A parabolic quantum dot with Rashba coupling in a magnetic field

An electron in the continuum plane has H = ½π² + 18r² + 2(σ_xπ_y − σ_yπ_x) − 0.25σ_z, with π = p + 1.75(−y, x) for a field B = 3.5, Pauli matrices σ and ħ = m = e = 1. Enclose E, the lowest level with J = L_z + σ_z/2 = −1/2.

Bounds, including intermediate ones, are rounded outwards (lower ones down, upper ones up). Relative gaps and percentages come from the printed numbers.

The Fock–Darwin frequencies are Ω = √(36 + 3.0625) = 6.25 and Ω ± B/2 = 8 and 4.5. With n₊ and n₋ circular quanta, L_z = n₊ − n₋ and the energy is 6.25 + 8n₊ + 4.5n₋ − 0.25σ_z. The coupling raises n₊ while turning ↑ to ↓, with the squared element (2·8)²(n₊ + 1)/6.25 = 40.96(n₊ + 1), and raises n₋ while turning ↓ to ↑, with 12.96(n₋ + 1). The sector is a chain with energies aᵢ and bonds bᵢ from i to i + 1:
i | n₊, n₋, spin | aᵢ | bᵢ²
0 | 0, 0, ↓ | 6.5 | 12.96
1 | 0, 1, ↑ | 10.5 | 40.96
2 | 1, 1, ↓ | 19 | 25.92
3 | 1, 2, ↑ | 23 | 81.92
4 | 2, 2, ↓ | 31.5 | 38.88
5 | 2, 3, ↑ | 35.5 | 122.88
6 | 3, 3, ↓ | 44 | 51.84
7 | 3, 4, ↑ | 48 | 163.84

Read as a gauge field, the coupling costs 4, and the diamagnetic inequality gives H ≥ 6 − 4 − 0.25 = 1.75. Completing a square on each mode instead leaves 6.25 − 0.25 − 5.12 for ↑ and 6.25 + 0.25 − 2.88 for ↓, so H ≥ 0.88.

Cutting the chain gives upper bounds. For lower bounds, Cauchy–Schwarz trades each bond b of the tail for shifts −w and −b²/w of its two sites. If the tail then stays above ε, there are at most as many levels below ε as negative pivots dᵢ = aᵢ − ε − bᵢ²/dᵢ₊₁.

Keep 3 sites, with w alternating between 1.6 and 3.3 from b₂ on. Site 3 becomes 23 − 3.3 − 25.92/1.6 ≥ 3.50, and site 4 becomes 31.5 − 1.6 − 81.92/3.3 ≥ 5.07. Every two sites these rise by 4.4 and 0.088. At ε = 3.39:
  d₂ = 15.61 − 1.6 ≈ 14.01
  d₁ = 7.11 − 40.96/14.01 ≈ 4.186
  d₀ = 3.11 − 12.96/4.186 ≈ 0.014
With no negative pivots, E ≥ 3.39. The plain cut at ε = 3.52 has
  d₂ = 15.48
  d₁ = 6.98 − 40.96/15.48 ≈ 4.334
  d₀ = 2.98 − 12.96/4.334 ≈ −0.010
With one negative pivot, E ≤ 3.52.

Keep 6 sites, with w alternating between 3.3 and 1.3 from b₅ on. Site 6 becomes 44 − 1.3 − 122.88/3.3 ≥ 5.46363, and site 7 becomes 48 − 3.3 − 51.84/1.3 ≥ 4.82307. Every two sites these rise by 0.088 and 2.5. At ε = 3.40017:
  d₅ = 32.09983 − 3.3 ≈ 28.8
  d₄ = 28.09983 − 38.88/28.8 ≈ 26.7498
  d₃ = 19.59983 − 81.92/26.7498 ≈ 16.53738
  d₂ = 15.59983 − 25.92/16.53738 ≈ 14.0324717
  d₁ = 7.09983 − 40.96/14.0324717 ≈ 4.1808859
  d₀ = 3.09983 − 12.96/4.1808859 ≈ 0.0000085
With no negative pivots, E ≥ 3.40017. The plain cut at ε = 3.40030 has
  d₅ = 32.0997
  d₄ = 28.0997 − 38.88/32.0997 ≈ 26.888474
  d₃ = 19.5997 − 81.92/26.888474 ≈ 16.5530414
  d₂ = 15.5997 − 25.92/16.5530414 ≈ 14.03382462
  d₁ = 7.0997 − 40.96/14.03382462 ≈ 4.18103733
  d₀ = 3.0997 − 12.96/4.18103733 ≈ −0.0000092
With one negative pivot, E ≤ 3.40030.

In exact arithmetic, with gaps relative to the oscillator energy 6.25:
sites | first w | lower | upper | relative gap | seconds
1 | 3.3 | 3.1 | 6.6 | 0.56 | 0.03
2 | 3.3 | 3.2 | 4.4 | 0.19 | 0.04
3 | 1.6 | 3.39 | 3.52 | 0.021 | 0.04
4 | 3.3 | 3.398 | 3.420 | 0.0035 | 0.04
5 | 1.4 | 3.4001 | 3.4013 | 1.9e-4 | 0.04
6 | 3.3 | 3.40017 | 3.40030 | 2.1e-5 | 0.04
8 | 3.3 | 3.40018166 | 3.40018197 | 5.0e-8 | 0.04

The eigenstate's weights on sites 0 to 5 are about 0.5230, 0.3878, 0.0806, 0.0076, 8.7e-4 and 4.0e-5 (uncertified). They give ⟨σ_z⟩ ≈ −0.209. Second-order perturbation theory from site 0 gives 6.5 − 12.96/4 ≈ 3.260, which is below the best lower bound by 2.2% of 6.25.

The lowest level at six values of J:
J | without the coupling | lower | upper
3/2 | 14 | 7.97194 | 7.97195
1/2 | 6 | 2.32738 | 2.32739
−1/2 | 6.5 | 3.40018 | 3.40019
−3/2 | 11 | 6.49239 | 6.49240
−5/2 | 15.5 | 9.89924 | 9.89925
−7/2 | 20 | 13.47123 | 13.47124
Of these, J = 1/2 is the lowest. Any other J has n₊ ≥ 2 or n₋ ≥ 4, so its quanta carry at least 16. Completing squares with a share 0.55 of that energy absorbs the coupling, and leaves at least 6.25 + 0.45·16 + min(−0.25 − 5.12/0.55, 0.25 − 2.88/0.55) ≥ 3.890, so J = 1/2 is the ground state.